Six spin-½ electrons on Haldane's sphere at 2l = 12 with V₀, V₁ and V₂ repulsion, total spin 2

N = 6 spin-½ electrons share the 13 orbitals of one Landau level on a sphere, a finite shell with l = 6. That is the value 2l = (5/2) N − 3 of Halperin's singlet ν = 2/5 state. With n_m the number of pairs of angular momentum 2l − m (spin triplets for odd m, singlets otherwise), and Haldane's pseudopotentials V_m as coefficients,
H = n₀ + 0.4 n₁ + 0.1 n₂.
Bound the lowest energy E with total spin S = 2.

Bounds are rounded outwards (lower ones down, upper ones up). Gaps come from the printed numbers.

The 13 numbers n_m ≥ 0 sum to 15, of which S(S + 1)/2 + 3N(N − 2)/8 = 12 are triplets. Spread evenly over the pair states they give 2.309, the mean energy of all 15,015 states with S = S_z = 2. The best S = 2 vector in 831 occupation states (50 ms) gives E ≤ 0.522. Gaps to the upper bound are given as shares of the 1.787 gained below that mean.

Minimizing ⟨H⟩ over mean n_m, under conditions that every state obeys, bounds E from below. The rank-k density multipole has the square G_k = 6 + 2 Σ R_k(m) n_m ≥ 0, where the 6j symbol in R_k(m) = 13(−1)^m{6 6 12−m; 6 6 k} makes it a polynomial in x = (12 − m)(13 − m)/84 − 1: R₁ = x, R₂ = (84 x² + x − 28)/55. The spin density gives G′_k = 18 + 2 (Σ_triplet − 3 Σ_singlet) R_k n_m ≥ 0.
The G_k with k ≤ 8 leave the bound at the trivial 0. So does the full linear program (6 ms), which leaves a gap of 29%.

For cubic O, O†O + OO† has no three-body part, so it constrains the n_m too. Its positivity for O = a†a†a† (T1: 30 blocks up to 4×4, 50 ms) leaves the bound as it is. Adding O = a†a†a (T2: 36 blocks up to 13×13, 0.1 s) gives 0.175 (gap 19%). In all, 0.175 ≤ E ≤ 0.522, with the lower bound from the run with T2, whose own certificate isn't printed.

The mean n_m for m ≤ 9 at each optimum, and the structure factor from all the unrounded n_m (uncertified):
m | x | spread evenly | linear program | + T1, T2 | best trial
0 | 0.86 | 0.82 | 0 | 0.00 | 0.0002
1 | 0.57 | 3.54 | 0 | 0.00 | 1.09
2 | 0.31 | 0.69 | 0 | 1.76 | 0.84
3 | 0.07 | 2.92 | 9.28 | 6.88 | 5.64
4 | −0.14 | 0.56 | 1.81 | 0.48 | 1.08
5 | −0.33 | 2.31 | 0 | 1.84 | 2.09
6 | −0.50 | 0.43 | 0 | 0.01 | 0.48
7 | −0.64 | 1.69 | 0.36 | 1.00 | 1.01
8 | −0.76 | 0.30 | 0 | 0.34 | 0.30
9 | −0.86 | 1.08 | 2.03 | 1.42 | 1.26
G_k/6 for k = 1, …, 12, linear program: 0, 0, 0.19, 2.44, 1.83, 0, 0.18, 0, 0.90, 1.03, 0.75, 0.88.
+ T1, T2: 0.00, 0.10, 0.36, 1.95, 1.60, 0.81, 0.48, 0.40, 0.56, 0.74, 0.83, 0.65.
Best trial: 0.02, 0.21, 0.57, 1.67, 1.13, 0.72, 0.51, 0.52, 0.65, 0.81, 0.88, 0.63.

The same conditions, spin by spin:
S | E ≥ | E ≤
0 | 0.191 | 0.369
1 | 0.185 | 0.471
2 | 0.175 | 0.522
3 | 0.312 | 0.584
No spin is excluded for the ground state. A Zeeman term −B S_z forces S = 3 when B > 0.409.